Raising a lower bound with T1 and T2 operators, a few at a time: 4 electrons in 4 orbitals of ortho-benzyne with its C6–H10 bond stretched to 2.10 Å

ortho-benzyne (C₆H₄, SMILES C1=CC#CC=C1, with its heavy atoms numbered from the left), with its C6–H10 bond stretched from 1.08 to 2.10 Å. Bond lengths in Å: C5–C6 1.41; C1–C6 1.39. We keep 4 electrons in 4 localized RHF/6-31G* orbitals, and freeze the other 36. Filled in the mean field: 1 = π(C1–C6–C5), 2 = σ(C6–H10). Empty: 3 = σ*(C6–H10), 4 = π*(C1–C6–C5).

Let a_p and b_p remove an up and a down electron from orbital p, and E_pq = a_p†a_q + b_p†b_q. Then H = Σ h_pq E_pq + ½ Σ (pq|rs) (E_pq E_rs − δ_qr E_ps) is defined by these rounded integrals, with h_pq = h_qp and (pq|rs) = (qp|rs) = (rs|pq). Any others are set to zero. That can drop small repulsion integrals, apart from their mean field, which we add to h. With that and the rounding, this H is only a model of the active space. Energies are in millihartree.
h11 = −1386, h22 = −1426, h33 = −1270, h44 = −1040, h14 = 204, h23 = −184
(11|11) = 399, (11|22) = 290, (11|33) = 329, (11|44) = 406, (22|22) = 455, (22|33) = 464, (22|44) = 300, (33|33) = 512, (33|44) = 346, (44|44) = 432
(12|12) = 9, (13|13) = 10, (14|14) = 97, (23|23) = 166, (24|24) = 13, (34|34) = 15
(11|14) = −62, (11|23) = 100, (22|14) = −75, (22|23) = −7, (33|14) = −97, (33|23) = 21, (44|14) = −63, (44|23) = 111
(12|13) = 9, (12|24) = −10, (12|34) = −11, (13|24) = −10, (13|34) = −12, (14|23) = −47, (24|34) = 13

E₀ is the lowest energy of this finite-basis H for 4 electrons with total spin 0. ⟨H⟩ is linear in the moments γ_pq = ⟨E_pq⟩ and Γ(pq|rs) = ⟨E_pq E_rs⟩ − δ_qr γ_ps, the spin-free one- and two-electron reduced density matrices (RDMs). As H is real, we can take the state to be real, with γ_pq = γ_qp and Γ(pq|rs) = Γ(rs|pq) = Γ(qp|sr). Minimizing ⟨H⟩ over all values of the moments that meet a chosen set of necessary conditions is a semidefinite program, and gives a lower bound (the variational 2-RDM method, or bootstrap).

Our operators are the excitations E_pq, the triplet excitations M_pq = √6 b_p†a_q, the singlet pairs S_pq = b_q a_p + b_p a_q, the triplet pairs T_pq = √6 a_q a_p, the hole pairs S† and T†, and c_p = √2 a_p and c†. The square roots only clear fractions. Averaging a state over all directions of its spin leaves γ and Γ unchanged, so we always do so, for trial states too. Then γ and Γ determine the averages of our operators' products, through ⟨a_p†a_q⟩ = γ_pq/2, ⟨a_p†b_r†b_s a_q⟩ = [2Γ(pq|rs) + Γ(ps|rq)]/6 and ⟨a_p†a_r†a_s a_q⟩ = [Γ(pq|rs) − Γ(ps|rq)]/6, and the same with a and b exchanged.

The N-representability conditions that we impose are:
- Sum rules, two for the number of electrons and one for the total spin: Σ γ_pp = 4, Σ_r Γ(pq|rr) = 3γ_pq and Σ_r Γ(pr|rq) = 0.
- The square O†O has ⟨O†O⟩ ≥ 0 for every real combination O of the operators in a chosen basis, so that their moment matrix ⟨A†B⟩ is positive semidefinite. It has a block for each type of operator, and the constant 1 counts as type E. Complete blocks give the P (S, T), Q (S†, T†) and G (E, M) conditions.

For a cubic operator O, the three-body terms cancel in the anticommutator {O†, O} = O†O + OO†, which we take as its square. So ⟨{O†, O}⟩ ≥ 0 is one more condition on the same moments (Erdahl). Cubic operators in the basis get blocks of their own, with entries ⟨{A†, B}⟩. The blocks Ec and Ma hold the products E_pq c_r (spin 1/2) and M_pq a_r (spin 3/2), and if complete they give the T2 condition. Sc and Ta hold S_pq c_r (spin 1/2) and T_pq a_r (spin 3/2), and give T1. Not all are independent, as S_pq c_r + S_qr c_p + S_rp c_q = 0.

This H is small enough to diagonalize, so we do that first. To make a trial state, we take the main kets of the exact lowest state, and optimize and round their amplitudes. This trial state, which we don't normalize, gives an upper bound. In its kets, pq creates the singlet pair a_p†b_q† + a_q†b_p†, and pp creates a_p†b_p†.
ψ = 500|11 22⟩ − 142|11 33⟩ − 60|22 44⟩ + 19|33 44⟩ − 16|12 34⟩ + 9|11 23⟩ + 7|14 23⟩ − 5|14 33⟩ − 5|22 33⟩ − 4|11 44⟩
Its energy is U ≈ −3693.074, and its correlation energy, counted from its first ket, is 65. The orbitals hold 1.96, 1.84, 0.16 and 0.04 electrons. By the gap we mean U minus the lower bound, and by a gain or loss a rise or fall of the lower bound. We also use E₀ to judge our progress and decide when to stop.

We start with every linear and quadratic operator in the basis. The bound is then −3695.156.

At each step we look for single operators or small groups that would rule out the current minimizer, and shortlist them, mainly by cheap estimates that use ψ. We try each candidate by solving again, and keep the one that raises the bound most per operator. Those that we show or work through are picked afterwards: the winner, and a sample that favours large gains and violations. Choices are made before rounding, and ties or very near ties are broken arbitrarily. Gains, losses and computed bounds follow from the rounded gaps, so a very small gain or loss shows as zero. Moments, matrix entries, weights and other diagnostics are each rounded from unrounded values, so they can disagree in the last digits, or show as zero when small. Numbers are computed in floating point unless they are called proved. Proved bounds are rounded outwards, and the windows between them come from the printed numbers, as do percentages. By the minimizer we mean the optimal moments, taken near their analytic centre if they aren't unique.

In tables, O combines the new operators, and perhaps some already in the basis, so that its square has a negative average at the minimizer.

Steps 1 and 2, showing only what we keep:
step | gap | add | O | ⟨{O†, O}⟩ | in ψ | gain
1 | 2.082 | M32a4, M41a4 | M41a4 + 0.2 M32a4 | −0.012 | 0.0037 | 0.525
2 | 1.557 | M42a3 | M42a3 + 0.1 M32a4 | −0.0080 | 0.0023 | 0.344

The dual solution is a certificate: it writes ⟨H⟩ as the bound plus nonnegative terms, such as weighted squares. A term's slack is its value in ψ, so the slacks add up to the gap and show where the bound, or ψ, falls short. In a tight certificate, an operator's square can therefore have a large weight only if the operator nearly annihilates ψ. A certificate's split into squares isn't unique, so squares that we quote in different places can come from different splits.

Step 3. The gap is 1.213. We try 23 candidates.
Slack in each block or other part of the certificate, leaving out any that rounds to zero: E 0.81, M 0.01, S 0.03, S† 0.15, T 0.01, T† 0.01, Ma 0.19.
Terms with most slack, taking at most one from each block: the square of E23 − 0.5 E22 − 0.44 E33 + 1.05 + … with weight 196 has 0.52; the square of M41a4 + 0.3 M42a3 + 0.17 M32a4 with weight 80 has 0.18.
As a check, we then solve for each operator not yet in block Ma, with these gains: M11a2 → 0.000; M11a3 → 0.000; M11a4 → 0.002; M12a3 → 0.050; M12a4 → 0.000; M13a4 → 0.000; M21a2 → 0.123; M21a3 → 0.003; M21a4 → 0.000; M22a3 → 0.000; M22a4 → 0.002; M23a4 → 0.168; M31a2 → 0.000; M31a3 → 0.123; M31a4 → 0.019; M32a3 → 0.000; M33a4 → 0.001; M41a2 → 0.000; M41a3 → 0.000; M42a4 → 0.000; M43a4 → 0.000.
And for each not yet in block Sc: S11c2 → 0.000; S11c3 → 0.000; S11c4 → 0.018; S12c3 → 0.000; S12c4 → 0.000; S13c2 → 0.000; S13c4 → 0.000; S14c2 → 0.000; S14c3 → 0.000; S22c1 → 0.000; S22c3 → 0.000; S22c4 → 0.000; S23c1 → 0.000; S23c4 → 0.000; S24c1 → 0.000; S24c3 → 0.002; S33c1 → 0.000; S33c2 → 0.019; S33c4 → 0.000; S34c1 → 0.000; S34c2 → 0.000; S44c1 → 0.000; S44c2 → 0.000; S44c3 → 0.000.
The best of these is also the best of our candidates. We keep M23a4, which takes two electrons from σ*(C6–H10) and π*(C1–C6–C5) and puts one into σ(C6–H10).

If a square averages to −v at the minimizer, forcing it up to zero should raise the bound by about kv²/2, where k is its stiffness. A new operator often gains more than that, since it allows other squares too. One extra solve gives the stiffness of every square: 1/k = gᵀ(∇²Φ)⁻¹g, where g is the gradient of that average with respect to the independent moments, and Φ = −μ Σ log det is the interior-point solver's barrier, summed over the blocks and scalar inequalities, at the central path's point with μ = gap/200.

Step 4. The gap is 1.045. We try 22 candidates, and show 7.
(a) For A = M21a2 and B = M42a3,
⟨{A†, A}⟩ = 3γ22 − Γ(11|22) − 2Γ(12|21) − 3Γ(22|22) = −0.001
⟨{A†, B}⟩ = Γ(12|43) + 2Γ(13|42) = 0.0058, ⟨{B†, B}⟩ = 3γ44 + Γ(22|33) − 2Γ(22|44) − Γ(23|32) − Γ(24|42) − 2Γ(33|44) − Γ(34|43) = 0.003
So O = A − 0.7B has ⟨{O†, O}⟩ = −0.0077, against 0.0024 in ψ.
Adding M21a2 would give the enlarged matrix the lowest eigenvalue −0.0061, whose eigenvector's square has stiffness 5000, which suggests a gain of 0.093. It gains 0.161.
(b) The minimizer has Γ(33|33) = 0.154 (0.149 in ψ) and Γ(12|43) = 0.0054 (0.0025 in ψ; coefficient −22 in ⟨H⟩, counting every term with this moment). For A = M31a3, B = M42a3 and C = M32a4,
⟨{A†, A}⟩ = 3γ33 − Γ(11|33) − 2Γ(13|31) − 3Γ(33|33) = 0.0238
⟨{A†, B}⟩ = −2Γ(12|43) − Γ(13|42) = −0.0110, ⟨{B†, B}⟩ = 3γ44 + Γ(22|33) − 2Γ(22|44) − Γ(23|32) − Γ(24|42) − 2Γ(33|44) − Γ(34|43) = 0.003
⟨{A†, C}⟩ = Γ(12|34) − Γ(14|32) = 0.116, ⟨{B†, C}⟩ = −3Γ(34|34) = −0.034, ⟨{C†, C}⟩ = 3γ33 − 2Γ(22|33) + Γ(22|44) − Γ(23|32) − Γ(24|42) − 2Γ(33|44) − Γ(34|43) = 0.53
So O = A + 0.8B − 0.2C has ⟨{O†, O}⟩ = −0.0062, against 0.0045 in ψ.
Adding M31a3 would give eigenvalue −0.0052 and stiffness 3900, so we expect 0.053. It gains 0.161.
Gains from other candidates: M21a2, M22a4 and M31a3 → 0.220; M21a2, M31a2 and M31a3 → 0.303; M33a4 → 0.002; S11c4 → 0.031; S11c4 and S12c3 → 0.070.
We keep M21a2, which takes two electrons from π(C1–C6–C5) and σ(C6–H10) and puts one into σ(C6–H10).

Step 5. The gap is 0.884. We try 23 candidates, and show 9.
Terms with most slack: the square of E23 − 0.65 E22 − 0.56 E33 + 1.32 + … with weight 133 has 0.41; the square of M21a2 + 0.19 M32a4 + 0.18 M41a4 − 0.04 M42a3 + … with weight 50 has 0.09.
The minimizer has Γ(11|33) = 0.308 (0.300 in ψ). For A = M31a4 and B = M42a4,
⟨{A†, A}⟩ = 3γ33 − 2Γ(11|33) + Γ(11|44) − Γ(13|31) − Γ(14|41) − 2Γ(33|44) − Γ(34|43) = −0.0011
⟨{A†, B}⟩ = −2Γ(12|43) − Γ(13|42) = −0.0075, ⟨{B†, B}⟩ = 3γ44 − Γ(22|44) − 2Γ(24|42) − 3Γ(44|44) = 0.026
So O = A + 0.3B has ⟨{O†, O}⟩ = −0.0033, against 0.00031 in ψ.
Adding M31a4 and M42a4 would give eigenvalue −0.0031 and stiffness 3300, so we expect 0.016. They gain 0.014, and separately they gain 0.003 and 0.000.
Other candidates:
add | lowest eigenvector of the enlarged matrix | eigenvalue −v | eigenvector's square in ψ | k | kv²/2 | gain
M12a3 | 0.8 M12a3 + 0.3 M42a3 + 0.3 M21a2 + 0.3 M41a4 + … | −0.0020 | 0.0015 | 7100 | 0.014 | 0.040
M21a3 | M21a2 + 0.1 M32a4 − 0.09 M41a4 + 0.08 M21a3 + … | −0.0033 | 0.00055 | 18000 | 0.10 | 0.115
M22a4 | 0.9 M21a2 + 0.2 M22a4 + 0.2 M41a4 + 0.2 M32a4 + … | −0.0014 | 0.00072 | 16000 | 0.016 | 0.059
M31a2 | M21a2 + 0.1 M32a4 − 0.07 M41a4 + 0.03 M31a2 + … | −0.0038 | 0.00046 | 18000 | 0.13 | 0.142
M31a4, M41a3, M43a4 | 0.8 M31a4 + 0.5 M43a4 + 0.08 M41a3 | −0.0061 | 0.0012 | 2900 | 0.054 | 0.043
M33a4 | 0.8 M21a2 − 0.5 M33a4 + 0.3 M41a4 − 0.2 M42a3 + … | −0.0016 | 0.00054 | 14000 | 0.018 | 0.057
S11c4, S22c4 | S11c4 − 0.06 S22c4 | −0.0039 | 0.00039 | 1700 | 0.013 | 0.010
S14c2, S33c2, S44c2 | 0.9 S33c2 − 0.3 S14c2 − 0.08 S44c2 | −0.0063 | 0.0021 | 2400 | 0.048 | 0.038
We keep M31a2, which takes two electrons from π(C1–C6–C5) and σ(C6–H10) and puts one into σ*(C6–H10).

Step 6. The gap is 0.742. We try 22 candidates, and show 10.
Slack by part: E 0.49, M 0.03, S 0.11, S† 0.08, Ma 0.03.
(a) The minimizer has Γ(33|33) = 0.1524 (0.1493 in ψ) and Γ(24|43) = −0.0003 (0.0014 in ψ; coefficient 26 in ⟨H⟩). For A = M32a3, B = M43a4 and C = M41a3,
⟨{A†, A}⟩ = 3γ33 − Γ(22|33) − 2Γ(23|32) − 3Γ(33|33) = 0.009
⟨{A†, B}⟩ = Γ(23|44) + 2Γ(24|43) = −0.0026, ⟨{B†, B}⟩ = 3γ44 − Γ(33|44) − 2Γ(34|43) − 3Γ(44|44) = 0.005
⟨{A†, C}⟩ = −2Γ(12|34) − Γ(14|32) = −0.071, ⟨{B†, C}⟩ = Γ(13|34) − Γ(14|33) + 3Γ(14|44) = −0.032, ⟨{C†, C}⟩ = 3γ44 + Γ(11|33) − 2Γ(11|44) − Γ(13|31) − Γ(14|41) − 2Γ(33|44) − Γ(34|43) = 0.53
So O = A + 0.7B + 0.2C has ⟨{O†, O}⟩ = −0.0084, against 0.0028 in ψ.
Adding M32a3, M41a3 and M43a4 would give eigenvalue −0.0058 and stiffness 2600, so we expect 0.044. They gain 0.028, though none of them helps alone.
(b) The minimizer has Γ(12|13) = −0.0015 (0.0003 in ψ; coefficient 18 in ⟨H⟩). For A = M21a2, B = M12a3, C = M32a4 and D = M31a2,
⟨{A†, A}⟩ = 3γ22 − Γ(11|22) − 2Γ(12|21) − 3Γ(22|22) = 0.0045
⟨{A†, B}⟩ = 3Γ(12|13) = −0.0046, ⟨{B†, B}⟩ = 3γ11 − 2Γ(11|22) − 2Γ(11|33) − Γ(12|21) − Γ(13|31) + Γ(22|33) − Γ(23|32) = 0.0051
⟨{A†, C}⟩ = Γ(12|34) + 2Γ(14|32) = −0.037, ⟨{B†, C}⟩ = −3Γ(13|43) = −0.005, ⟨{C†, C}⟩ = 3γ33 − 2Γ(22|33) + Γ(22|44) − Γ(23|32) − Γ(24|42) − 2Γ(33|44) − Γ(34|43) = 0.53
⟨{A†, D}⟩ = 3γ23 − 2Γ(11|23) − Γ(12|31) − 3Γ(22|23) = −0.095, ⟨{B†, D}⟩ = 3Γ(13|13) = −0.09, ⟨{C†, D}⟩ = Γ(12|24) + Γ(13|34) − Γ(14|22) + 2Γ(14|33) = 0.04, ⟨{D†, D}⟩ = 3γ33 + Γ(11|22) − 2Γ(11|33) − Γ(12|21) − Γ(13|31) − 2Γ(22|33) − Γ(23|32) = 5.43
So O = A + 0.8B + 0.1C + 0.03D has ⟨{O†, O}⟩ = −0.0074, against 0.0015 in ψ.
Adding M12a3 would give eigenvalue −0.0059 and stiffness 3200, so we expect 0.056. It gains 0.087.
Gains from other candidates: M11a4 → 0.081; M22a4 → 0.009; M33a4 → 0.029; S11c4, S33c1 and S44c1 → 0.021; S13c4 and S24c1 → 0.026; S13c4, S24c1 and S44c2 → 0.078; S22c3 and S33c2 → 0.018; S24c1, S34c1 and S44c2 → 0.025.
We keep M12a3, which takes two electrons from σ(C6–H10) and σ*(C6–H10) and puts one into π(C1–C6–C5).

Step 7. The gap is 0.655. We try 23 candidates, and show 7.
The minimizer has Γ(14|33) = 0.019 (0.011 in ψ; coefficient −194 in ⟨H⟩) and Γ(22|44) = 0.063 (0.058 in ψ). For A = M42a3, B = M12a3, C = M41a4 and D = M21a3,
⟨{A†, A}⟩ = 3γ44 + Γ(22|33) − 2Γ(22|44) − Γ(23|32) − Γ(24|42) − 2Γ(33|44) − Γ(34|43) = 0.00208
⟨{A†, B}⟩ = 3γ14 − Γ(12|24) − Γ(13|34) − 2Γ(14|22) − 2Γ(14|33) = −0.00092, ⟨{B†, B}⟩ = 3γ11 − 2Γ(11|22) − 2Γ(11|33) − Γ(12|21) − Γ(13|31) + Γ(22|33) − Γ(23|32) = 0.00445
⟨{A†, C}⟩ = Γ(12|43) − Γ(13|42) = 0.00443, ⟨{B†, C}⟩ = 0, ⟨{C†, C}⟩ = 3γ44 − Γ(11|44) − 2Γ(14|41) − 3Γ(44|44) = 0.01076
⟨{A†, D}⟩ = −3Γ(12|42) = −0.0022, ⟨{B†, D}⟩ = −3Γ(12|12) = −0.0301, ⟨{C†, D}⟩ = −Γ(23|44) − 2Γ(24|43) = 0.0020, ⟨{D†, D}⟩ = 3γ22 − 2Γ(11|22) + Γ(11|33) − Γ(12|21) − Γ(13|31) − 2Γ(22|33) − Γ(23|32) = 0.53
So O = A + 0.4B − 0.4C + 0.03D has ⟨{O†, O}⟩ = −0.00019, against 0.00029 in ψ.
Adding M21a3 would give eigenvalue −0.00036 and stiffness 150000, so we expect 0.010. It gains 0.019.
Other candidates:
add | eigenvector | −v | in ψ | k | kv²/2 | gain
M11a4 | 0.7 M41a4 − 0.5 M11a4 + 0.3 M42a3 + 0.3 M12a3 + … | −0.0012 | 0.00078 | 26000 | 0.019 | 0.042
M22a4 | 0.9 M42a3 + 0.3 M21a2 − 0.3 M22a4 − 0.1 M41a4 + … | −0.00070 | 0.0012 | 20000 | 0.005 | 0.015
M32a3, M41a3, M43a4 | 0.8 M32a3 + 0.6 M43a4 + 0.1 M41a3 | −0.0051 | 0.0013 | 2600 | 0.034 | 0.019
M33a4 | 0.8 M33a4 + 0.6 M42a3 + 0.2 M41a4 + 0.2 M32a4 + … | −0.0040 | 0.00093 | 3700 | 0.030 | 0.032
S13c2, S22c4 | S13c2 + 0.03 S22c4 | −0.0018 | 0.00078 | 4100 | 0.007 | 0.007
S13c4, S24c1, S44c2 | 0.8 S13c4 − 0.6 S24c1 + 0.04 S44c2 | −0.0039 | 0.00032 | 7600 | 0.058 | 0.103
We keep M11a4, which takes two electrons from π(C1–C6–C5) and π*(C1–C6–C5) and puts one into π(C1–C6–C5). To see why M11a4 and M31a2 go together, note that M11a4|12 34⟩ = M31a2|11 22⟩. These kets have amplitudes −16 and 500 in ψ, so they cancel in M11a4 + 0.032 M31a2. Its square averages to 0.0051 in ψ, against 0.011 for M11a4 alone. The new certificate has M11a4 in the square of M41a4 + 0.66 M42a3 − 0.37 M11a4 + 0.24 M12a3 − 0.013 M31a2 + …, with weight 47, and its cross terms with M11a4 supply −8.5 of the coefficient −22 of Γ(12|43) in ⟨H⟩.

Step 8. The gap is 0.613. We try 22 candidates, and show 8.
(a) The minimizer has Γ(12|34) = 0.0590 (0.0571 in ψ; coefficient −22 in ⟨H⟩). For A = M11a4, B = M21a3 and C = M31a2,
⟨{A†, A}⟩ = 3γ11 − 3Γ(11|11) − Γ(11|44) − 2Γ(14|41) = 0.0096
⟨{A†, B}⟩ = −2Γ(12|34) − Γ(14|32) = −0.0711, ⟨{B†, B}⟩ = 3γ22 − 2Γ(11|22) + Γ(11|33) − Γ(12|21) − Γ(13|31) − 2Γ(22|33) − Γ(23|32) = 0.533
⟨{A†, C}⟩ = −2Γ(13|24) − Γ(14|23) = −0.181, ⟨{B†, C}⟩ = −3Γ(23|23) = 1.580, ⟨{C†, C}⟩ = 3γ33 + Γ(11|22) − 2Γ(11|33) − Γ(12|21) − Γ(13|31) − 2Γ(22|33) − Γ(23|32) = 5.43
So O = A + 0.25B − 0.04C has ⟨{O†, O}⟩ = −0.0011, against 0.00011 in ψ.
Adding M21a3 would give eigenvalue −0.0019 and stiffness 22000, so we expect 0.040. It gains 0.079.
(b) The minimizer has Γ(24|43) = −0.0005 (0.0014 in ψ; coefficient 26 in ⟨H⟩) and Γ(24|42) = −0.0341 (−0.0315 in ψ; coefficient 13 in ⟨H⟩). For A = E24c1, B = E34c1 and C = E21c1,
⟨{A†, A}⟩ = 2γ22 − Γ(11|22) + Γ(11|44) + 2Γ(24|42) = 0.0031
⟨{A†, B}⟩ = 2γ23 − Γ(11|23) + 2Γ(24|43) = −0.0022, ⟨{B†, B}⟩ = 2γ33 − Γ(11|33) + Γ(11|44) + 2Γ(34|43) = 0.0242
⟨{A†, C}⟩ = Γ(11|14) + Γ(12|24) = 0.0091, ⟨{B†, C}⟩ = Γ(12|34) = 0.0590, ⟨{C†, C}⟩ = γ22 + Γ(11|11) − Γ(11|22) = 0.179
So O = A + 0.8B − 0.3C has ⟨{O†, O}⟩ = −0.0026, against 0.0048 in ψ.
Adding E21c1, E24c1 and E34c1 would give eigenvalue −0.0016 and stiffness 6500, so we expect 0.008. They gain 0.009, though none of them helps alone.
(c) The minimizer has γ33 = 0.1580 (0.1559 in ψ) and Γ(23|33) = −0.0085 (−0.0103 in ψ; coefficient 42 in ⟨H⟩). For A = S22c3 and B = S33c2,
⟨{A†, A}⟩ = 8 − 8γ22 − 4γ33 + 4Γ(22|22) + 4Γ(22|33) = 0.0033
⟨{A†, B}⟩ = 4γ23 − 4Γ(22|23) − 4Γ(23|33) = −0.0051, ⟨{B†, B}⟩ = 8 − 4γ22 − 8γ33 + 4Γ(22|33) + 4Γ(33|33) = 0.0034
So O = A + B has ⟨{O†, O}⟩ = −0.0035, against 0.0024 in ψ.
Adding S22c3 and S33c2 would give eigenvalue −0.0018 and stiffness 35000, so we expect 0.057. They gain 0.034, though neither helps alone.
Gains from other candidates: M33a4 → 0.030; M41a3, M42a4 and M43a4 → 0.058; S13c2 and S44c1 → 0.003; S22c4, S23c1 and S44c1 → 0.008; S24c1, S34c1 and S44c2 → 0.051.
We keep M21a3, which takes two electrons from π(C1–C6–C5) and σ*(C6–H10) and puts one into σ(C6–H10). The new certificate has M21a3 in the square of M11a4 − 0.99 M41a4 + 0.47 M42a3 + 0.29 M21a3 + …, with weight 34, and its cross terms with M21a3 supply −20 of the coefficient −94 of Γ(14|32) in ⟨H⟩.

Step 9. The gap is 0.534. We try 22 candidates, and show 9.
Slack by part: E 0.23, M 0.02, S 0.19, S† 0.07, Ma 0.02.
Terms with most slack: the square of E14 + 0.55 E22 + 0.47 E33 − 1.1 + … with weight 219 has 0.23; the square of S34 + 0.09 S24 − 0.08 S12 − 0.06 S13 with weight 50 has 0.11; the square of S12† − 0.08 S34† + 0.06 S24† + … with weight 26 has 0.05.
(a) The minimizer has γ33 = 0.1580 (0.1559 in ψ). For A = S33c2 and B = S34c1,
⟨{A†, A}⟩ = 8 − 4γ22 − 8γ33 + 4Γ(22|33) + 4Γ(33|33) = 0.00198
⟨{A†, B}⟩ = 2Γ(12|43) = 0.00703, ⟨{B†, B}⟩ = 4 − 2γ11 − 2γ33 − 2γ44 + Γ(11|33) + Γ(11|44) + 2Γ(33|44) + 2Γ(34|43) = 0.0220
So O = A − 0.3B has ⟨{O†, O}⟩ = −0.00026, against 0.00014 in ψ.
Adding S33c2 and S34c1 would give eigenvalue −0.00024 and stiffness 36000, so we expect 0.001. They gain 0.002, though neither helps alone.
(b) The minimizer has Γ(22|44) = 0.064 (0.058 in ψ) and Γ(24|34) = −0.0011 (−0.0003 in ψ; coefficient 26 in ⟨H⟩). For A = M22a4, B = M42a3, C = M21a3 and D = M31a2,
⟨{A†, A}⟩ = 3γ22 − 3Γ(22|22) − Γ(22|44) − 2Γ(24|42) = 0.0242
⟨{A†, B}⟩ = −3Γ(24|34) = 0.0032, ⟨{B†, B}⟩ = 3γ44 + Γ(22|33) − 2Γ(22|44) − Γ(23|32) − Γ(24|42) − 2Γ(33|44) − Γ(34|43) = 0.0018
⟨{A†, C}⟩ = Γ(12|34) − Γ(14|32) = 0.1042, ⟨{B†, C}⟩ = −3Γ(12|42) = −0.0006, ⟨{C†, C}⟩ = 3γ22 − 2Γ(11|22) + Γ(11|33) − Γ(12|21) − Γ(13|31) − 2Γ(22|33) − Γ(23|32) = 0.534
⟨{A†, D}⟩ = Γ(13|24) + 2Γ(14|23) = 0.263, ⟨{B†, D}⟩ = 3Γ(13|43) = 0.001, ⟨{C†, D}⟩ = −3Γ(23|23) = 1.579, ⟨{D†, D}⟩ = 3γ33 + Γ(11|22) − 2Γ(11|33) − Γ(12|21) − Γ(13|31) − 2Γ(22|33) − Γ(23|32) = 5.42
So O = A − B − 0.4C + 0.06D has ⟨{O†, O}⟩ = −0.0036, against 0.0010 in ψ.
Adding M22a4 would give eigenvalue −0.0026 and stiffness 7100, so we expect 0.024. It gains 0.059.
Gains from other candidates: E21c1, E24c1 and E34c1 → 0.000; M32a3, M41a3 and M43a4 → 0.022; M33a4 → 0.059; M41a3, M42a4 and M43a4 → 0.031; S13c4 and S24c1 → 0.001; S22c3 and S33c2 → 0.021; S22c4, S23c1 and S44c1 → 0.003.
We keep M22a4, which takes two electrons from σ(C6–H10) and π*(C1–C6–C5) and puts one into σ(C6–H10). The new certificate has M22a4 in the square of M21a2 − 0.97 M22a4 − 0.59 M11a4 + 0.22 M32a4 + …, with weight 64, and its cross terms with M22a4 supply −82 of the coefficient −368 of γ23 in ⟨H⟩.

Step 10. The gap is 0.475. We try 17 candidates, and show 6.
Gains from some candidates: E21c1, E21c4, E24c1 and E34c1 → 0.012; E21c1, E24c1 and E34c1 → 0.001; E21c4, E31c4, E34c1 and E34c4 → 0.010; M32a3, M41a3, M42a4 and M43a4 → 0.024; M41a3, M42a4 and M43a4 → 0.023; S14c2, S24c1, S34c1 and S44c2 → 0.034.
A larger group can help where its members can't. So when progress is slow, we may also add many of a block's operators at once, and repeatedly drop those that the certificate needs least. Of the groups along the way that are small enough for one step (never over 14) and keep over 15% of the gain that the pruning starts with, we take the one that gains most per operator. Blocks that are hardly violated or lack fewer than four operators are left out. A dash means that the operators added gain too little to be worth pruning, or that pruning left no such group.
block | lowest eigenvalue if complete | missing operators | gain from all | group left by pruning | its gain | per operator
Ec | −0.0079 | 64 | 0.393 | E11c3, E13c4, E14c2, E14c3, E21c1, E22c2, E23c2, E23c3, E32c2, E32c3, E33c2, E41c3, E43c1, E44c3 | 0.171 | 0.012
Ma | −0.0086 | 14 | 0.140 | M11a3, M12a4, M13a4, M22a3, M32a3, M41a2, M42a4 | 0.123 | 0.018
Sc | −0.0088 | 24 | 0.140 | S11c2, S11c3, S22c3, S33c2, S34c1, S44c2 | 0.110 | 0.018
We keep S11c2, S11c3, S22c3, S33c2, S34c1 and S44c2.

Step 11. The gap is 0.365. We try 14 candidates, and show 9.
Slack by part: E 0.187, M 0.001, S 0.064, S† 0.091, Ma 0.012, Sc 0.010.
(a) The minimizer has γ44 = 0.0366 (0.0350 in ψ) and Γ(24|42) = −0.0341 (−0.0315 in ψ; coefficient 13 in ⟨H⟩). For A = S24c1, B = S34c1, C = S44c2 and D = S11c3,
⟨{A†, A}⟩ = 4 − 2γ11 − 2γ22 − 2γ44 + Γ(11|22) + Γ(11|44) + 2Γ(22|44) + 2Γ(24|42) = 0.0019
⟨{A†, B}⟩ = −2γ23 + Γ(11|23) + 2Γ(23|44) + 2Γ(24|43) = −0.0011, ⟨{B†, B}⟩ = 4 − 2γ11 − 2γ33 − 2γ44 + Γ(11|33) + Γ(11|44) + 2Γ(33|44) + 2Γ(34|43) = 0.0221
⟨{A†, C}⟩ = 2γ14 + 2Γ(12|24) − 2Γ(14|44) = 0.018, ⟨{B†, C}⟩ = 2Γ(12|34) = 0.114, ⟨{C†, C}⟩ = 8 − 4γ22 − 8γ44 + 4Γ(22|44) + 4Γ(44|44) = 0.71
⟨{A†, D}⟩ = −2Γ(12|34) − 2Γ(14|32) = −0.023, ⟨{B†, D}⟩ = 2γ14 − 2Γ(11|14) − 2Γ(13|34) − 2Γ(14|33) = −0.023, ⟨{C†, D}⟩ = 0, ⟨{D†, D}⟩ = 8 − 8γ11 − 4γ33 + 4Γ(11|11) + 4Γ(11|33) = 0.71
So O = A + 0.8B − 0.15C + 0.06D has ⟨{O†, O}⟩ = −0.0049, against 0.0016 in ψ.
Adding S24c1 would give eigenvalue −0.0037 and stiffness 2200, so we expect 0.015. It gains 0.014.
(b) The minimizer has Γ(33|33) = 0.1507 (0.1493 in ψ) and Γ(24|43) = 0.0004 (0.0014 in ψ; coefficient 26 in ⟨H⟩). For A = M32a3, B = M43a4 and C = M41a3,
⟨{A†, A}⟩ = 3γ33 − Γ(22|33) − 2Γ(23|32) − 3Γ(33|33) = 0.0107
⟨{A†, B}⟩ = Γ(23|44) + 2Γ(24|43) = −0.0010, ⟨{B†, B}⟩ = 3γ44 − Γ(33|44) − 2Γ(34|43) − 3Γ(44|44) = 0.0048
⟨{A†, C}⟩ = −2Γ(12|34) − Γ(14|32) = −0.069, ⟨{B†, C}⟩ = Γ(13|34) − Γ(14|33) + 3Γ(14|44) = −0.029, ⟨{C†, C}⟩ = 3γ44 + Γ(11|33) − 2Γ(11|44) − Γ(13|31) − Γ(14|41) − 2Γ(33|44) − Γ(34|43) = 0.53
So O = A + 0.9B + 0.2C has ⟨{O†, O}⟩ = −0.0041, against 0.0030 in ψ.
Adding M32a3, M41a3 and M43a4 would give eigenvalue −0.0023 and stiffness 2200, so we expect 0.006. They gain 0.005, though none of them helps alone.
Gains from other candidates: E21c1, E24c1 and E34c1 → 0.000; M41a3, M42a4 and M43a4 → 0.005; S12c4 → 0.011; S12c4, S14c3 and S24c1 → 0.029; S13c4 and S14c2 → 0.009; S14c2 → 0.009; S44c3 → 0.008.
We keep S24c1, which takes three electrons from π(C1–C6–C5), σ(C6–H10) and π*(C1–C6–C5). Since S24c1 takes an electron from the nearly empty π*(C1–C6–C5), and its adjoint puts an electron into the nearly full π(C1–C6–C5), both nearly annihilate ψ, and its square averages to only 0.0014 there. The new certificate has S24c1 in the square of S33c2 + 0.68 S22c3 + 0.51 S34c1 + 0.15 S24c1 + …, with weight 32, and its cross terms with S24c1 supply 10 of the coefficient 26 of Γ(24|43) in ⟨H⟩.

Step 12. The gap is 0.351. We try 9 candidates, and show 6.
Gains from some candidates: S12c4 → 0.008; S12c4 and S14c3 → 0.015; S13c4 → 0.001; S14c2 → 0.008; S14c2 and S14c3 → 0.015; S14c3 and S44c3 → 0.013.
We again try pruning whole blocks.
block | lowest eigenvalue if complete | missing operators | gain from all | group left by pruning | its gain | per operator
Ec | −0.0081 | 64 | 0.269 | E11c2, E13c4, E14c2, E14c3, E22c2, E22c3, E23c2, E23c3, E32c2, E33c2, E41c2, E41c3, E43c1, E44c2 | 0.175 | 0.013
Ma | −0.00067 | 14 | 0.016 | – | – | –
Sc | −0.00068 | 17 | 0.016 | – | – | –
We keep E11c2, E13c4, E14c2, E14c3, E22c2, E22c3, E23c2, E23c3, E32c2, E33c2, E41c2, E41c3, E43c1 and E44c2.

Step 13. The gap is 0.176. We try 19 candidates, and show 8.
add | eigenvector | −v | in ψ | k | kv²/2 | gain
E12c4 | 0.8 E23c2 + 0.4 E22c3 + 0.3 E33c2 + 0.06 E12c4 + … | −0.00033 | 0.00029 | 210000 | 0.011 | 0.010
E21c1 | 0.9 E33c2 − 0.5 E23c3 + 0.1 E23c2 − 0.06 E21c1 + … | −0.00017 | 0.00023 | 180000 | 0.003 | 0.004
E24c1 | 0.6 E33c2 − 0.4 E23c3 − 0.4 E22c2 − 0.2 E24c1 + … | −0.000073 | 0.00044 | 920000 | 0.002 | 0.004
E24c4 | 0.6 E22c2 − 0.4 E33c2 + 0.4 E23c3 + 0.012 E24c4 + … | −0.00018 | 0.00021 | 810000 | 0.013 | 0.016
E32c3 | 0.9 E32c3 + 0.3 E33c2 + 0.2 E41c3 + 0.08 E23c2 + … | −0.00042 | 0.000047 | 130000 | 0.011 | 0.013
E42c1 | 0.5 E23c2 + 0.5 E33c2 − 0.4 E22c2 + 0.01 E42c1 + … | −0.00016 | 0.00045 | 380000 | 0.005 | 0.006
S14c3 | 0.8 S14c3 − 0.5 S34c1 − 0.2 S33c2 + 0.2 S44c2 + … | −0.00032 | 0.000018 | 74000 | 0.004 | 0.008
S44c3 | 0.8 S22c3 + 0.5 S33c2 − 0.4 S34c1 + 0.004 S44c3 + … | −0.000032 | 0.000037 | 350000 | <0.001 | 0.001
We keep E24c4, which takes two electrons from π*(C1–C6–C5) and puts one into σ(C6–H10).

Step 14. The gap is 0.160. We try 20 candidates, and show 8.
Slack by part: E 0.116, M 0.005, S 0.004, S† 0.003, Ec 0.025, Ma 0.006, Sc 0.001.
Terms with most slack: the square of E14 − 0.3 E23 − 0.14 E32 + 0.14 E41 + … with weight 193 has 0.116; the square of E22c2 − 0.78 E33c2 + 0.68 E23c3 − 0.5 E44c2 + … with weight 42 has 0.025.
add | eigenvector | −v | in ψ | k | kv²/2 | gain
E12c4 | 0.8 E23c2 + 0.4 E22c3 + 0.2 E33c2 + 0.06 E12c4 + … | −0.00035 | 0.00026 | 200000 | 0.012 | 0.012
E13c1, E33c3, E42c1 | 0.8 E23c2 + 0.4 E22c3 − 0.4 E33c3 + 0.2 E33c2 + … | −0.00061 | 0.00013 | 150000 | 0.028 | 0.024
E21c1 | 0.9 E33c2 − 0.5 E23c3 + 0.1 E23c2 − 0.05 E21c1 + … | −0.00015 | 0.00019 | 250000 | 0.003 | 0.003
E31c4 | 0.6 E33c2 − 0.5 E23c3 − 0.4 E22c2 + 0.2 E31c4 + … | −0.000032 | 0.00026 | 1700000 | 0.001 | 0.001
E32c3 | 0.9 E32c3 + 0.3 E33c2 + 0.2 E41c3 − 0.2 E22c2 + … | −0.00042 | 0.000058 | 120000 | 0.011 | 0.013
E33c3, E42c1 | 0.8 E23c2 + 0.4 E22c3 − 0.3 E33c3 + 0.2 E33c2 + … | −0.00045 | 0.00019 | 190000 | 0.019 | 0.017
E43c4 | 0.8 E23c2 + 0.4 E22c3 + 0.3 E33c2 + 0.1 E43c4 + … | −0.00024 | 0.00045 | 200000 | 0.006 | 0.006
S13c4 | 0.9 S34c1 + 0.4 S13c4 + 0.3 S33c2 − 0.1 S44c2 + … | −0.00010 | 0.000008 | 750000 | 0.004 | 0.007
We keep E32c3, which takes two electrons from σ(C6–H10) and σ*(C6–H10) and puts one into σ*(C6–H10).

Step 15. The gap is 0.147. We try 22 candidates, and show 8.
add | eigenvector | −v | in ψ | k | kv²/2 | gain
E11c3 | 0.9 E32c3 + 0.2 E23c3 + 0.2 E22c2 − 0.04 E11c3 + … | −0.00010 | 0.00020 | 660000 | 0.003 | 0.003
E13c1, E21c1 | 0.6 E32c3 − 0.6 E33c2 + 0.5 E23c3 + 0.1 E43c1 + … | −0.00032 | 0.00030 | 150000 | 0.008 | 0.008
E21c1, E43c4 | 0.5 E33c2 − 0.5 E32c3 + 0.4 E23c2 − 0.4 E23c3 + … | −0.00043 | 0.00029 | 140000 | 0.013 | 0.014
E43c4 | 0.6 E32c3 − 0.5 E23c2 + 0.3 E23c3 − 0.1 E43c4 + … | −0.00024 | 0.00040 | 200000 | 0.006 | 0.009
E44c3 | 0.9 E32c3 + 0.2 E33c2 + 0.2 E23c3 + 0.04 E44c3 + … | −0.00010 | 0.00018 | 780000 | 0.004 | 0.003
S13c4 | 0.8 S34c1 + 0.6 S13c4 + 0.2 S33c2 − 0.09 S44c2 + … | −0.00016 | 0.000008 | 510000 | 0.007 | 0.006
S14c2 | 0.8 S34c1 − 0.4 S33c2 + 0.3 S24c1 − 0.2 S14c2 + … | −0.000017 | 0.000010 | 290000 | <0.001 | 0.000
S14c3 | 0.9 S14c3 − 0.5 S34c1 + 0.2 S44c2 − 0.09 S33c2 + … | −0.00040 | 0.000022 | 89000 | 0.007 | 0.006
We keep E43c4, which takes two electrons from σ*(C6–H10) and π*(C1–C6–C5) and puts one into π*(C1–C6–C5).

Step 16. The gap is 0.138. We try 22 candidates, and show 10.
add | eigenvector | −v | in ψ | k | kv²/2 | gain
E11c3 | 0.5 E23c2 + 0.5 E33c2 + 0.4 E32c3 − 0.05 E11c3 + … | −0.000051 | 0.00012 | 960000 | 0.001 | 0.002
E13c1 | 0.5 E32c3 + 0.5 E33c2 + 0.4 E23c2 + 0.09 E13c1 + … | −0.000024 | 0.000087 | 1600000 | <0.001 | 0.001
E21c1 | 0.7 E33c2 − 0.5 E23c3 − 0.4 E32c3 − 0.06 E21c1 + … | −0.00020 | 0.00016 | 170000 | 0.003 | 0.005
E33c3 | 0.9 E32c3 + 0.2 E22c2 + 0.2 E33c2 − 0.1 E33c3 + … | −0.000013 | 0.000050 | 3000000 | <0.001 | 0.001
E42c4 | 0.6 E32c3 + 0.5 E22c2 + 0.4 E23c3 + 0.4 E42c4 + … | −0.000029 | 0.00013 | 2500000 | 0.001 | 0.002
S13c4 | 0.8 S34c1 + 0.6 S13c4 − 0.09 S44c2 + 0.04 S22c3 + … | −0.00013 | 0.000018 | 550000 | 0.005 | 0.006
E44c3 | 0.7 E23c2 + 0.4 E22c3 + 0.3 E33c2 + 0.08 E44c3 + … | −0.00013 | 0.000079 | 580000 | 0.005 | 0.006
S14c2 | 0.7 S24c1 − 0.4 S14c2 − 0.4 S33c2 − 0.3 S22c3 + … | −0.00012 | 0.000024 | 81000 | 0.001 | 0.001
S14c3 | 0.9 S14c3 − 0.4 S34c1 + 0.1 S44c2 − 0.06 S22c3 + … | −0.00034 | 0.000043 | 94000 | 0.005 | 0.006
S44c3 | 0.7 S33c2 − 0.6 S24c1 + 0.3 S22c3 + 0.004 S44c3 + … | −0.000026 | 0.0000039 | 380000 | <0.001 | 0.000
We keep S13c4, which takes three electrons from π(C1–C6–C5), σ*(C6–H10) and π*(C1–C6–C5). Since S13c4 takes an electron from the nearly empty π*(C1–C6–C5), and its adjoint puts an electron into the nearly full π(C1–C6–C5), both nearly annihilate ψ, and its square averages to only 0.0014 there. The new certificate has S13c4 in the square of S34c1 + 0.43 S13c4 − 0.12 S44c2 + 0.06 S22c3 + …, with weight 73, and its cross terms with S13c4 supply 62 of the coefficient 97 of Γ(14|41) in ⟨H⟩.

Step 17. The gap is 0.132. We try 20 candidates, and show 10.
add | eigenvector | −v | in ψ | k | kv²/2 | gain
E11c3 | 0.6 E23c2 + 0.4 E33c2 − 0.4 E22c2 − 0.05 E11c3 + … | −0.000055 | 0.00015 | 860000 | 0.001 | 0.002
E12c4 | 0.8 E32c3 + 0.4 E33c2 + 0.3 E23c2 + 0.03 E12c4 + … | −0.000015 | 0.000044 | 2000000 | <0.001 | 0.000
E44c3 | 0.7 E23c2 + 0.4 E22c3 + 0.3 E33c2 + 0.08 E44c3 + … | −0.00013 | 0.000091 | 610000 | 0.005 | 0.005
E21c1 | 0.7 E33c2 − 0.5 E23c3 − 0.4 E32c3 − 0.06 E21c1 + … | −0.00020 | 0.00019 | 190000 | 0.004 | 0.005
E33c3 | 0.9 E32c3 + 0.2 E22c2 + 0.2 E33c2 − 0.08 E33c3 + … | −0.0000086 | 0.000046 | 3400000 | <0.001 | 0.000
E34c1 | 0.7 E33c2 − 0.5 E23c3 − 0.4 E32c3 − 0.2 E34c1 + … | −0.00018 | 0.00018 | 220000 | 0.004 | 0.004
E42c1 | 0.5 E23c2 − 0.5 E22c2 − 0.4 E23c3 + 0.007 E42c1 + … | −0.000060 | 0.00021 | 1100000 | 0.002 | 0.003
M12a4, M22a3, M41a2 | M22a3 + 0.1 M12a4 − 0.019 M41a2 | −0.000084 | 0.000027 | 150000 | 0.001 | 0.000
S12c4, S44c3 | 0.9 S12c4 + 0.4 S13c4 − 0.3 S24c1 − 0.1 S11c3 + … | −0.00030 | 0.000011 | 49000 | 0.002 | 0.004
S14c2, S44c3 | 0.8 S14c2 + 0.5 S24c1 − 0.4 S13c4 + 0.1 S34c1 + … | −0.00017 | 0.000007 | 170000 | 0.002 | 0.004
We keep E44c3, which takes two electrons from σ*(C6–H10) and π*(C1–C6–C5) and puts one into π*(C1–C6–C5).

Step 18. The gap is 0.127. We try 21 candidates, and show 9.
add | eigenvector | −v | in ψ | k | kv²/2 | gain
E11c3, E13c1 | 0.6 E13c1 + 0.5 E22c2 − 0.3 E33c2 + 0.3 E23c3 + … | −0.00010 | 0.000080 | 1300000 | 0.007 | 0.009
E12c4 | 0.6 E22c2 + 0.4 E23c3 − 0.3 E44c2 + 0.03 E12c4 + … | −0.000037 | 0.00011 | 7400000 | 0.005 | 0.004
E12c4, E21c1, E42c1 | 0.7 E33c2 − 0.5 E23c3 + 0.4 E43c4 − 0.2 E32c3 + … | −0.00016 | 0.00011 | 400000 | 0.005 | 0.010
E13c1 | 0.6 E22c2 + 0.4 E23c3 − 0.4 E23c2 + 0.1 E13c1 + … | −0.000039 | 0.00012 | 5100000 | 0.004 | 0.004
E21c1 | 0.8 E33c2 − 0.5 E23c3 − 0.4 E32c3 − 0.06 E21c1 + … | −0.000089 | 0.00014 | 260000 | 0.001 | 0.002
E34c1 | 0.7 E33c2 − 0.5 E23c3 − 0.3 E32c3 − 0.2 E34c1 + … | −0.000075 | 0.00014 | 300000 | 0.001 | 0.002
S12c4 | 0.7 S33c2 + 0.4 S34c1 + 0.4 S22c3 − 0.1 S12c4 + … | −0.000014 | 0.0000037 | 470000 | <0.001 | 0.000
S14c2, S44c3 | 0.8 S14c2 + 0.4 S24c1 − 0.2 S13c4 + 0.2 S33c2 + … | −0.000040 | 0.0000083 | 330000 | <0.001 | 0.001
S44c3 | 0.7 S33c2 + 0.5 S34c1 + 0.4 S13c4 + 0.003 S44c3 + … | −0.000014 | 0.0000037 | 650000 | <0.001 | 0.000
We keep E11c3 and E13c1. Note that (E13c1)†|11 22⟩ = −0.5 (E11c3)†|11 22⟩. So this ket of ψ is annihilated by the adjoint of E13c1 + 0.5 E11c3. Its square averages to 0.004 in ψ, against 2.0 for E13c1 alone. The new certificate has E11c3 in the square of E22c2 + 0.6 E13c1 + 0.55 E23c3 − 0.53 E33c2 + 0.25 E11c3 + …, with weight 64, and its cross terms with E11c3 supply 35 of the coefficient 200 of Γ(11|23) in ⟨H⟩.

At step 11 we also tried adding many operators at once and pruning them, but got no better small group. With 38 operators added, the bound is −3693.192 and the gap is 0.118. We stop here to keep the program small.

To judge what completing one block would gain, we can add up kv²/2 over the negative eigenvectors that it would have at the last minimizer:
block | lowest eigenvalue | Σ kv²/2 | gain
Ec | −0.00088 | 0.027 | 0.036
Ma | −0.000024 | <0.001 | 0.000
Sc | −0.000025 | <0.001 | 0.000
Ta | 0 | 0 | 0.000
Completing every cubic block would leave a gap of 0.082.

To see which of the first 17 choices still matter, we take each out of the final basis in turn:
operators | gain when added | loss if removed now
M32a4, M41a4 | 0.525 | 0.010
M42a3 | 0.344 | 0.001
M23a4 | 0.168 | 0.004
M21a2 | 0.161 | 0.004
M31a2 | 0.142 | 0.000
M12a3 | 0.087 | 0.002
M11a4 | 0.042 | 0.001
M21a3 | 0.079 | 0.000
M22a4 | 0.059 | 0.002
S11c2, S11c3, S22c3, S33c2, S34c1, S44c2 | 0.110 | 0.034
S24c1 | 0.014 | 0.004
E11c2, E13c4, E14c2, E14c3, E22c2, E22c3, E23c2, E23c3, E32c2, E33c2, E41c2, E41c3, E43c1, E44c2 | 0.175 | 0.232
E24c4 | 0.016 | 0.019
E32c3 | 0.013 | 0.000
E43c4 | 0.009 | 0.012
S13c4 | 0.006 | 0.002
E44c3 | 0.005 | 0.005

The sum-of-squares certificate for the conditions that we chose, rounded to rational numbers and verified in exact arithmetic, proves E₀ ≥ −3693.193. These are some of its main squares:
weight | operator | slack
156 | E14 − 0.32 E23 − 0.15 E32 + 0.14 E41 + … | 0.098
69 | S11† + 0.12 S44† + 0.07 S14† + 0.05 S22† + … | 0.006
65 | E22c2 + 0.59 E13c1 + 0.55 E23c3 − 0.5 E33c2 + … | 0.009
50 | S34c1 + 0.37 S13c4 − 0.12 S44c2 + 0.09 S24c1 + … | 0.0003
39 | M11a4 + 0.61 M22a4 + 0.45 M12a3 − 0.42 M41a4 + … | 0.0003
30 | E23c2 + 0.83 E32c3 + 0.48 E22c3 + 0.4 E33c2 + … | 0.001
Note that (E23c2)†|11 22⟩ = −0.5 (E22c3)†|11 22⟩. So this ket of ψ is annihilated by the adjoint of E23c2 + 0.5 E22c3. Its square averages to 0.019 in ψ, against 1.9 for E23c2 alone.

With the trial state, we have proved −3693.193 ≤ E₀ ≤ −3693.074, a window of 0.119, or 0.18% of ψ's correlation energy. Our earlier diagonalization gave E₀ ≈ −3693.081, so the lower bound is off by 0.112 and the upper by 0.007.